Which excitation classes a density-matrix bound needs: formaldehyde oxide (H₂COO), (8e, 7o)

The model geometry is planar Cs, with these bond lengths in Å: C–O1 1.26; O1–O2 1.30; C–H1 1.09; C–H2 1.08. Angles: O2–O1–C 121°, H1–C–O1 119°, H2–C–O1 116°. Dihedral: H1–C–O1–O2 0°. H is the Coulomb Hamiltonian of 8 electrons in the 7 natural orbitals of a ¹A′ CASSCF/cc-pVDZ solution, with 8 inner orbitals (8 a′) kept full. This finite model is defined by its integrals in double precision, and its lower bounds say nothing about the continuum.

Orbitals (Cs labels; main atomic weights):
1 (a′): σ(C–O1); O1 2p 60%, C 2p 25%
2 (a″): π(O1–O2); O1 2p 57%, O2 2p 38%
3 (a′): σ(O1–O2); O1 2p 49%, O2 2p 42%
4 (a″): mixed π; C 2p 43%, O2 2p 43%
5 (a″): π*(C–O1, O1–O2); C 2p 51%, O1 2p 29%
6 (a′): σ*(O1–O2); O2 2p 51%, O1 2p 25%
7 (a′): σ*(C–O1); C 2p 35%, O1 2p 23%, C 2s 21%, non-valence 10%

The determinant Φ with occupations |2222000⟩ lies at −188.5495 hartree. E is H's lowest singlet eigenvalue, in millihartree (mEh) from there, and −E will be called the correlation energy. If operators are sorted by whether each index is filled or empty in Φ, which classes tighten the lower bound?

Energy bounds are rounded outwards (lower ones down, upper ones up). The gaps and percentages that follow come from the printed numbers.

⟨H⟩ is linear in the one- and two-electron density matrices (the moments), so its minimum under conditions that every state obeys is a lower bound, here certified in interval arithmetic. The minimizing moments are called the optimum. With annihilators a, occupations n = a†a and their total N, ⟨B†B⟩ ≥ 0 for any linear combination B of monomials aa (D), a†a† (Q) or a†a (G). For aaa (T1) or a†aa (T2), the three-electron terms cancel in ⟨B†B + BB†⟩ ≥ 0. The moments are spin-invariant, and obey the sum rules ⟨X(N − 8)⟩ = ⟨XS_z⟩ = 0 for X = 1 or a†a.

Full CI (254 ¹A′ functions) gives a state Ψ with the leading weights |2222000⟩ 0.892, |2220200⟩ 0.056, |2112110⟩ 0.014, |2202020⟩ 0.0093, |1221101⟩ 0.0049, |0222002⟩ 0.0036 and occupations 1.978, 1.971, 1.954, 1.872, 0.155, 0.047, 0.022. Ψ proves E ≤ −152.878 and is numerically exact, so a lower bound's gap to that is its own slack. DQG gives E ≥ −165.11 in 0.09 s, a gap of 12.232 mEh, or 8.0% of the correlation energy.

Write o for an annihilator on the filled orbitals 1, 2, 3 and 4, and v for one on the empty 5, 6 and 7. The column Φ has ⟨B†B⟩, or ⟨B†B + BB†⟩, in Φ for a monomial B on distinct spin orbitals. Moments are uncertified. Barring one class of monomials from the B of DQG gives:
class | monomials | Φ | E ≥ without it | factor on the gap
oo (D) | C(8,2) = 28 | 1 | −168.27 | ×1.26
ov (D) | 8×6 = 48 | 0 | −165.73 | ×1.05
vv (D) | C(6,2) = 15 | 0 | −168.29 | ×1.26
o†o† (Q) | C(8,2) = 28 | 0 | −178.7 | ×2.11
o†v† (Q) | 8×6 = 48 | 0 | −174.0 | ×1.73
v†v† (Q) | C(6,2) = 15 | 1 | −177.4 | ×2.00
o†o (G) | 8×8 = 64 | 0 | −302.0 | ×12.2
o†v (G) | 8×6 = 48 | 0 | −649 | ×40.6
v†o (G) | 6×8 = 48 | 1 | −606 | ×37.0
v†v (G) | 6×6 = 36 | 0 | −270.8 | ×9.64

Without vv, the optimum violates D, for example on orbitals 4 [mixed π], 5 [π*(C–O1, O1–O2)] and 7 [σ*(C–O1)]. Take B₁ = a₄↓a₄↑, B₂ = a₅↓a₅↑ and B₃ = a₇↓a₇↑.
rounded mean of | Ψ | optimum
B₁†B₁ = n₄↑n₄↓ | 0.930 | 0.925
B₂†B₂ = n₅↑n₅↓ | 0.064 | 0.071
B₃†B₃ = n₇↑n₇↓ | 0.005 | 0.007
B₁†B₂ = a†₄↑a†₄↓a₅↓a₅↑ | −0.227 | −0.241
B₁†B₃ = a†₄↑a†₄↓a₇↓a₇↑ | −0.008 | −0.037
B₂†B₃ = a†₅↑a†₅↓a₇↓a₇↑ | 0.003 | −0.009
For B = B₁ + 3B₂ + 3B₃, the last column gives ⟨B†B⟩ = 0.925 + 9×0.071 + 9×0.007 − 6×0.241 − 6×0.037 − 18×0.009 = −0.203, against 0.195 in Ψ.

Without o†o†, the optimum violates Q, for example on orbitals 2 [π(O1–O2)], 4 [mixed π] and 5 [π*(C–O1, O1–O2)]. Take B₁ = a†₅↑a†₅↓, B₂ = a†₄↑a†₄↓ and B₃ = a†₂↑a†₂↓.
rounded mean of | Ψ | optimum
B₁†B₁ = (1−n₅↑)(1−n₅↓) = 1 − n₅↑ − n₅↓ + n₅↑n₅↓ | 0.909 | 0.876
B₂†B₂ = (1−n₄↑)(1−n₄↓) = 1 − n₄↑ − n₄↓ + n₄↑n₄↓ | 0.058 | 0.070
B₃†B₃ = (1−n₂↑)(1−n₂↓) = 1 − n₂↑ − n₂↓ + n₂↑n₂↓ | 0.004 | 0.009
B₁†B₂ = a₅↓a₅↑a†₄↑a†₄↓ = a†₄↑a†₄↓a₅↓a₅↑ | −0.227 | −0.260
B₁†B₃ = a₅↓a₅↑a†₂↑a†₂↓ = a†₂↑a†₂↓a₅↓a₅↑ | −0.057 | −0.106
B₂†B₃ = a₄↓a₄↑a†₂↑a†₂↓ = a†₂↑a†₂↓a₄↓a₄↑ | 0.014 | −0.032
For B = B₁ + 2B₂ + 2B₃, the last column gives ⟨B†B⟩ = 0.876 + 4×0.070 + 4×0.009 − 4×0.260 − 4×0.106 − 8×0.032 = −0.528, against 0.133 in Ψ.

Without o†v, the optimum violates G, for example on orbitals 2 [π(O1–O2)], 3 [σ(O1–O2)], 5 [π*(C–O1, O1–O2)] and 6 [σ*(O1–O2)]. Take B₁ = a†₆↓a₃↓, B₂ = a†₃↑a₆↑ and B₃ = a†₂↑a₅↑.
rounded mean of | Ψ | optimum
B₁†B₁ = n₃↓(1−n₆↓) = n₃↓ − n₃↓n₆↓ | 0.975 | 0.861
B₂†B₂ = (1−n₃↑)n₆↑ = n₆↑ − n₃↑n₆↑ | 0.022 | 0.109
B₃†B₃ = (1−n₂↑)n₅↑ = n₅↑ − n₂↑n₅↑ | 0.013 | 0.100
B₁†B₂ = a†₃↓a₆↓a†₃↑a₆↑ = a†₃↑a†₃↓a₆↓a₆↑ | −0.099 | −0.291
B₁†B₃ = a†₃↓a₆↓a†₂↑a₅↑ = a†₂↑a†₃↓a₆↓a₅↑ | −0.064 | −0.273
B₂†B₃ = a†₆↑a₃↑a†₂↑a₅↑ = −a†₂↑a†₆↑a₅↑a₃↑ | 0.011 | −0.001
For B = B₁ + 2B₂ + 2B₃, the last column gives ⟨B†B⟩ = 0.861 + 4×0.109 + 4×0.100 − 4×0.291 − 4×0.273 − 8×0.001 = −0.567, against 0.551 in Ψ.

Now add one three-index class to DQG. An eigenvalue is the least value of a condition's mean square over B with coefficients of norm 1, here at the DQG optimum (– if above −10⁻⁵).
class | monomials | Φ | eigenvalue | E ≥ | gap closed
ooo (T1) | C(8,3) = 56 | 1 | – | −165.11 | 0%
oov (T1) | C(8,2)×6 = 168 | 0 | −0.0061 | −162.55 | 21%
ovv (T1) | 8×C(6,2) = 120 | 0 | −0.0051 | −163.55 | 13%
vvv (T1) | C(6,3) = 20 | 1 | – | −165.11 | 0%
o†oo (T2) | 8×C(8,2) = 224 | 0 | −0.00020 | −165.11 | 0%
o†ov (T2) | 8×8×6 = 384 | 0 | −0.0059 | −162.29 | 23%
o†vv (T2) | 8×C(6,2) = 120 | 1 | – | −165.11 | 0%
v†oo (T2) | 6×C(8,2) = 168 | 1 | – | −165.11 | 0%
v†ov (T2) | 6×8×6 = 288 | 0 | −0.0047 | −162.78 | 19%
v†vv (T2) | 6×C(6,2) = 90 | 0 | – | −165.11 | 0%

Within o†ov, the DQG optimum violates T2, for example on orbitals 1 [σ(C–O1)], 2 [π(O1–O2)], 4 [mixed π] and 7 [σ*(C–O1)]. Take B₁ = a†₂↑a₇↑a₁↑ and B₂ = a†₄↑a₇↑a₁↑ (braces are anticommutators).
rounded mean of | Ψ | DQG
{B₁†, B₁} = n₁↑(1−n₂↑)n₇↑ + (1−n₁↑)n₂↑(1−n₇↑) = n₂↑ − n₁↑n₂↑ + n₁↑n₇↑ − n₂↑n₇↑ | 0.0017 | 0.0015
{B₂†, B₂} = n₁↑(1−n₄↑)n₇↑ + (1−n₁↑)n₄↑(1−n₇↑) | 0.0018 | 0.0001
{B₁†, B₂} = −[n₁↑n₇↑ − (1−n₁↑)(1−n₇↑)]a†₄↑a₂↑ = (1 − n₁↑ − n₇↑)a†₄↑a₂↑ | −0.0003 | −0.0024
In the last column the cross term's size exceeds the Cauchy–Schwarz limit √(0.0015×0.0001) = 0.0004. For B = B₁ + B₂, ⟨B†B + BB†⟩ = 0.0015 + 0.0001 − 2×0.0024 = −0.0032, against 0.0029 in Ψ. Alone, this 2×2 block gives E ≥ −164.99, closing 1.0% of the gap.

Two classes in the same B also bring their cross terms. The best six of the 21 pairs within T1 or T2:
pair | their separate shares | E ≥ | gap closed
o†ov with v†ov | 23% and 19% | −160.08 | 41%
o†oo with v†ov | 0% and 19% | −160.10 | 41%
o†ov with v†vv | 23% and 0% | −160.15 | 41%
oov with ovv | 21% and 13% | −160.42 | 38%
o†ov with v†oo | 23% and 0% | −161.26 | 31%
o†oo with o†ov | 0% and 23% | −161.86 | 27%

Across o†ov and v†ov, the DQG optimum violates T2, for example on orbitals 4 [mixed π] and 5 [π*(C–O1, O1–O2)]. Take B₁ = a†₅↓a₅↑a₄↑ and B₂ = a†₄↓a₅↑a₄↑.
rounded mean of | Ψ | DQG
{B₁†, B₁} = n₄↑n₅↑(1−n₅↓) + (1−n₄↑)(1−n₅↑)n₅↓ = n₅↓ + n₄↑n₅↑ − n₄↑n₅↓ − n₅↑n₅↓ | 0.0094 | 0.0097
{B₂†, B₂} = n₄↑(1−n₄↓)n₅↑ + (1−n₄↑)n₄↓(1−n₅↑) | 0.0018 | 0.0013
{B₁†, B₂} = −[n₄↑n₅↑ − (1−n₄↑)(1−n₅↑)]a†₄↓a₅↓ = (1 − n₄↑ − n₅↑)a†₄↓a₅↓ | −0.0028 | −0.0044
In the last column the cross term's size exceeds the Cauchy–Schwarz limit √(0.0097×0.0013) = 0.0036. For B = B₁ + 2B₂, ⟨B†B + BB†⟩ = 0.0097 + 4×0.0013 − 4×0.0044 = −0.0027, against 0.0054 in Ψ. Alone, this 2×2 block gains next to nothing.

Across o†oo and v†ov, the DQG optimum violates T2, for example on orbitals 2 [π(O1–O2)], 3 [σ(O1–O2)] and 6 [σ*(O1–O2)]. Take B₁ = a†₂↓a₃↑a₂↑ and B₂ = a†₆↓a₆↑a₃↑.
rounded mean of | Ψ | DQG
{B₁†, B₁} = n₂↑(1−n₂↓)n₃↑ + (1−n₂↑)n₂↓(1−n₃↑) = n₂↓ − n₂↑n₂↓ + n₂↑n₃↑ − n₂↓n₃↑ | 0.0079 | 0.0057
{B₂†, B₂} = n₃↑n₆↑(1−n₆↓) + (1−n₃↑)(1−n₆↑)n₆↓ | 0.0014 | −0.0004
{B₁†, B₂} = −[n₃↑ + (1−n₃↑)]a†₂↑a†₆↓a₆↑a₂↓ = −a†₂↑a†₆↓a₆↑a₂↓ | −0.0017 | −0.0039
The last column's −0.0004 for B₂ is already impossible, and the cross term makes it worse. For B = B₁ + 2B₂, ⟨B†B + BB†⟩ = 0.0057 − 4×0.0004 − 4×0.0039 = −0.0115, against 0.0067 in Ψ. Alone, this 2×2 block gives E ≥ −164.95, closing 1.3% of the gap.

From the best pair, classes are added according to the eigenvalue that they expose at the last optimum.
added | eigenvalue | spin-adapted operators | E ≥ | gap over −E | DQG gap closed | seconds
o†ov, v†ov | −0.0063 | 252 | −160.08 | 4.7% | 41% | 0.3
v†oo | −0.0019 | 318 | −158.59 | 3.7% | 53% | 0.4
o†vv | −0.0024 | 366 | −157.93 | 3.3% | 59% | 0.5
o†oo | −0.0016 | 454 | −155.01 | 1.4% | 83% | 0.9
v†vv | −0.00090 | 490 | −154.007 | 0.74% | 91% | 1.1
ooo, oov, ovv, vvv | not calculated | 637 | −154.007 | 0.74% | 91% | 1.2

With 40% of the operators, o†ov and v†ov bring 45% of what all of T1 and T2 bring.